Bound states of a network with five attractive vertices and three leads

The wires are AB, BC, CD, CE, DF, DG, FH, FI, GJ, IJ of length 1. Half-infinite leads start at B, C and I. A continuous ψ has the energy ∫ψ′² + Σαψ(vertex)², with α = −1 at A, B, E, H and I; α = 0 at C and D; α = 2 at F, G and J. Count the levels λ = −κ² below the continuum, and bound them.

Bounds on λ and κ are rounded outwards (lower ones down, upper ones up), and for the supersolution κ coth κℓ is rounded down and κ/sinh κℓ up. Percentages and factors come from the printed bounds, and are rounded up.

For given vertex values, named after the vertices, the least energy is approached with ψ linear on the wires and nearly constant on the leads:

B² + 3C² + 3D² + 5F² + 4G² + I² + 4J² − 2AB − 2BC − 2CD − 2CE − 2DF − 2DG − 2FH − 2FI − 2GJ − 2IJ
= (B − A − C)² − (A + C)² + 3(C − D/3 − E/3)² − (1/3)(E + D)² + 3(D − F/3 − G/3)² + (11/3)(G − F/11 − 3J/11)² + (I − F − J)² + (30/11)(J − 2F/5)² + (16/5)(F − 5H/16)² − (5/16)H².

With three negative squares, there are exactly three negative levels.

Cutting every wire at its midpoint lowers all levels, and forcing ψ = 0 at a vertex's neighbours raises the lowest. Either way, each attractive vertex is left at the centre of a star, whose κ solves one equation.

vertex | cut star | pinned star
A, E, H | κ[tanh(κ/2)] = 1, κ ≤ 1.544 | unbound: Σ1/ℓ = 1 ≥ 1
B, I | κ[1 + 2 tanh(κ/2)] = 1, κ ≤ 0.624 | unbound: Σ1/ℓ = 2 ≥ 1

So λ₁ ≥ −2.39. No pinned star binds, though the network does.

For given vertex values, the least energy plus κ²∫ψ² is a quadratic form. Its matrix Q has the diagonal α + κ×(leads) + Σκ coth κℓ and the off-diagonals −κ/sinh κℓ. At κ = 1.01, (κ coth κℓ, κ/sinh κℓ) is (1.318, 0.849) for ℓ = 1. Rounded down and applied to (51, 19, 7, 2, 19, 1, 1, 3, 1, 1), Q gives

A: 0.318×51 − 0.849×19 = 0.087
B: 2.646×19 − 0.849×(51 + 7) = 1.032
C: 4.964×7 − 0.849×(19 + 2 + 19) = 0.788
D: 3.954×2 − 0.849×(7 + 1 + 1) = 0.267
E: 0.318×19 − 0.849×7 = 0.099
F: 5.954×1 − 0.849×(2 + 3 + 1) = 0.86
G: 4.636×1 − 0.849×(2 + 1) = 2.089
H: 0.318×3 − 0.849×1 = 0.105
I: 2.646×1 − 0.849×(1 + 1) = 0.948
J: 4.636×1 − 0.849×(1 + 1) = 2.938

Such a positive vector with no negative row (a supersolution) makes Q positive semidefinite, so λ₁ ≥ −1.0201. In general Q has one negative pivot for each level below −κ². Take the pivots from A to J.

At κ = 0.999 they are 0.312, 0.305, 2.56, 3.65, 0.0077, 5.17, 3.75, 0.168, 2.36, 4.08, and at 0.998 the negative one is E's −0.0021, so −0.9981 ≤ λ₁ ≤ −0.9960.
At κ = 0.769 they are 0.190, −2.19, 4.71, 3.39, 0.0059, 4.96, 3.69, 0.020, 0.545, 1.61, and at 0.768 the negative ones are B's −2.2 and J's −4.5, so −0.5914 ≤ λ₂ ≤ −0.5898.
At κ = 0.73 they are 0.172, −2.82, 4.54, 3.33, −0.024, 5.37, 4.20, 0.015, 0.304, 1.01, and at 0.729 the negative ones are B's −2.8, E's −0.024 and J's −0.16, so −0.5329 ≤ λ₃ ≤ −0.5314.

Against those upper bounds, κ² of the deepest cut stars overstates the binding energies by at most a factor of 2.4, a factor of 4.1 and a factor of 4.5, and the supersolution, with κ set just above the numerical ground state's, overstates the first by at most 2.5%.

With R the inverse of the zero-energy form's matrix, changing one α by −1/Rᵥᵥ makes that form singular, and a level passes through zero.

vertex | α | Rᵥᵥ | the count becomes
A | −1 | −1 | 2 for α ≥ 0
B | −1 | 0 | 3 for every α
C | 0 | 0 | 3 for every α
D | 0 | 11/30 | 4 for α < −30/11 ≈ −2.73
E | −1 | −79/30 | 2 for α ≥ −49/79 ≈ −0.620
F | 2 | 0 | 3 for every α
G | 2 | 3/10 | 4 for α < −4/3
H | −1 | −16/5 | 2 for α ≥ −11/16 ≈ −0.688
I | −1 | 41/30 | 4 for α < −71/41 ≈ −1.73
J | 2 | 11/30 | 4 for α < −8/11 ≈ −0.727